Boundary terms in a cluster bound for the two-orbital Hubbard model on the chain at n = 2

Spin-½ electrons move on an infinite one-dimensional lattice. Each site i also has a second orbital, labelled i′. The bonds are j–(j+1). Each site has two bonds.

  H = Σ_bonds [−t T_ij − t′ T_i′j′] + Σ_sites [(U/2) q_i² + (U₂/2) q_i′² + ε′ q_i′ + U′ q_i q_i′],

with T_ij = Σ_σ (c†_iσ c_jσ + h.c.) and q_i = n_i − 1. Here t = 1, t′ = 0.5, U = 4, U₂ = 4, ε′ = 1 and U′ = 4. There are n = 2 electrons per site, and e is the ground-state energy per site.

Take 3 consecutive sites, numbered 1 to 3. Which equalities between the means of equivalent operators raise its lower bound on e most, starting from equal weights?

Bounds are rounded outwards (lower ones down, upper ones up), and a tiny safety margin can shift even round values. Gaps and percentages come from the printed numbers.

Averaging a ground state over the lattice's symmetries keeps its energy and gives equivalent terms equal means. So if a cluster operator h has the same total coefficient, for each type of term, as one cell of H − μ Σ (q_i + q_i′), then e = ⟨h⟩, which is at least the lowest level λ of h over all sectors of particle number and Sᶻ. Each bound has its own best μ, and a cluster's means refer to a mixture of the lowest states of h with the right density. The cluster has the bonds 12 23. Equal weights give
  h = −0.5(T_12 + T_23) − 0.25(T_1′2′ + T_2′3′) + (2/3)(q_1² + q_1′² + q_2² + q_2′² + q_3² + q_3′²) + (4/3)(q_1 q_1′ + q_2 q_2′ + q_3 q_3′) + (1/3)(q_1′ + q_2′ + q_3′) − μ[(1/3)(q_1 + q_1′ + q_2 + q_2′ + q_3 + q_3′)],
and e ≥ −1.4862 at μ ≈ 0.00. The largest sector has 400 states. Some of the means that should agree are (uncertified)
  q_1² 0.639, q_2² 0.442;
  q_1′² 0.632, q_2′² 0.399;
  q_1 q_1′ −0.512, q_2 q_2′ −0.225;
  q_1′ −0.576, q_2′ 0.152;
  q_1 0.562, q_2 −0.124.

Upper bounds come from trial states. Uncorrelated sites, filled at random so as to minimize just the on-site terms, have energy −1. A Hartree–Fock state with no appreciable local spins and about equal densities on all sites gives e ≤ −0.9999. Matrix-product states of bond dimension 16, 40 and 100 give e ≤ −1.0349, −1.0450 and −1.0483. A gap is the distance from a lower bound to −1.0483, relative to the energy −1 + 1.0483 = 0.0483 gained over the uncorrelated sites.

If operators F and G are equivalent in the lattice, a multiple of F − G may be added to h, and the best one forces ⟨F⟩ = ⟨G⟩. Below, operators are averaged over the permutations generated by (1 3). We write X_ij = Σ_σ (c†_iσ c_jσ + h.c.)(n_i,−σ − ½). For the five types of operator whose means disagree most, among simple ones on up to three orbitals, imposing just the most violated relation gives
  q_2′ − q_1′, with mean 0.728: e ≥ −1.3879;
  q_1 − q_2, with mean 0.686: e ≥ −1.3771;
  q_2′ T_12 − q_1′ T_12, with mean 0.683: e ≥ −1.4246;
  q_1 T_1′2′ − q_2 T_1′2′, with mean 0.613: e ≥ −1.4237;
  q_2′ q_2² − q_1′ q_1², with mean 0.599: e ≥ −1.3704.
Each step below makes such trials and keeps the best, reoptimizing all coefficients.
step | F | G | ⟨F⟩, ⟨G⟩ before | both after | lower bound | its rise as a share of the starting gap
1 | q_2′ q_2² | q_1′ q_1² | 0.109, −0.490 | −0.273 | −1.3704 | 26%
2 | X_12 | X_21 | 0.231, 0.148 | 0.178 | −1.3666 | 0.9%
3 | q_1 q_2 q_2′ | q_1 q_1′ q_2 | −0.023, −0.097 | −0.037 | −1.3567 | 2.3%
4 | q_2′² | q_1′² | 0.520, 0.444 | 0.476 | −1.3376 | 4.4%
5 | q_2′ q_1² | q_1′ q_2² | −0.093, −0.126 | −0.113 | −1.3329 | 1.1%
6 | q_2 q_2′ | q_1 q_1′ | −0.327, −0.368 | −0.341 | −1.3191 | 3.2%
7 | q_1′ q_2′² | q_2′ q_1′² | −0.064, −0.093 | −0.070 | −1.3160 | 0.7%
8 | q_1′² T_12 | q_2′² T_12 | 0.451, 0.436 | 0.442 | −1.3144 | 0.4%
9 | q_2² | q_1² | 0.508, 0.502 | 0.505 | −1.3138 | 0.1%

At step 4 the largest mismatch, 0.090 between q_2′² T_12 and q_1′² T_12, would have gained 0.0088, against 0.0191 for the one kept. Steps 1, 2, 3, 5, 7 and 8 bring in operators that h did not contain. Rounded to three decimals, the final certificate, at μ = 0.318, adds to h
  0.756(q_2′ q_2² − q_1′ q_1²) + 0.261(X_12 − X_21) + 0.673(q_1 q_2 q_2′ − q_1 q_1′ q_2) + 1.14(q_2′² − q_1′²) + 0.221(q_2′ q_1² − q_1′ q_2²) + 0.933(q_2 q_2′ − q_1 q_1′) + 0.182(q_1′ q_2′² − q_2′ q_1′²) + 0.209(q_1′² T_12 − q_2′² T_12) + 0.357(q_2² − q_1²).
With 0, 1, 2, … electrons the lowest levels are about 7.64, 4.44, 1.58, 0.03, −0.91, −1.21, −1.314, −1.02, −0.72, −0.24, 0.30, 2.39, 8.36. The proved minimum gives e ≥ −1.3138.

Optimizing the weights of H's terms imposes 5 relations and gives −1.3161. Whole families (on any orbitals, primed or not), with S_i the spin at i, P_ij = c†_i↑ c†_i↓ c_j↓ c_j↑ + h.c., Y_ij = Σ_σ (c†_iσ c_jσ + h.c.)(n_i,−σ − n_j,−σ)², S_ij = ½ c†_i σ c_j + h.c. (σ being the Pauli matrices) and R_kij = c†_k↑ c†_k↓ (c_i↓ c_j↑ + c_j↓ c_i↑) + h.c., add to that:
family | more relations | lower bound | share of that gap closed
+ q_i q_j² | 6 | −1.3138 | 0.9%
+ q_k² T_ij | 6 | −1.3142 | 0.7%
+ q_k² S_i·S_j | 6 | −1.3143 | 0.7%
+ q_k q_i q_j | 2 | −1.3151 | 0.4%
+ q_k S_i·S_j | 6 | −1.3151 | 0.4%
+ q_k T_ij | 6 | −1.3156 | 0.2%
+ X_ij | 6 | −1.3158 | 0.1%
+ the families on up to two orbitals together | 23 | −1.3138 | 0.9%
+ the families on up to three orbitals together | 61 | −1.3137 | 0.9%
The single families' largest mismatches at the optimized weights are q_2 q_2′² 0.269 against q_1 q_1′² 0.260; q_1′² T_12 0.449 against q_2′² T_12 0.435; q_2² S_1′·S_2′ −0.060 against q_1² S_1′·S_2′ −0.065; q_1 q_1′ q_2′ 0.042 against q_1′ q_2 q_2′ 0.034; q_2 S_1′·S_2′ −0.024 against q_1 S_1′·S_2′ −0.030; q_2′ T_12 −0.265 against q_1′ T_12 −0.274; X_2′1′ −0.200 against X_1′2′ −0.211.
The families q_i² q_j², T_ij, q_i q_j, S_i·S_j, P_ij, Y_ij, S_k·S_ij and R_kij, with 23 relations in all, gain next to nothing alone and have no row. The last row took 4 s from a warm start, and the nine chosen relations reach 99.9% of its gain over their starting point.

The gap 0.2654 of the best bound splits among the terms of H by the difference of their uncertified means:
term | coefficient per site | mean in the bound | in the best trial state | part of the gap
q_i² | 2 | 0.50487 | 0.64355 | 0.277
q_i′² | 2 | 0.47343 | 0.62969 | 0.313
q_i q_i′ | 4 | −0.33445 | −0.54246 | −0.832
q_i′ | 1 | −0.33333 | −0.51254 | −0.179
T_ij | −1 | 1.07887 | 0.61962 | 0.459
T_i′j′ | −0.5 | 1.04056 | 0.58562 | 0.227

Result: −1.3137 ≤ e ≤ −1.0483, a gap of 549%. The lower bound comes from adding the families on up to three orbitals together, by a separate certificate that is not shown.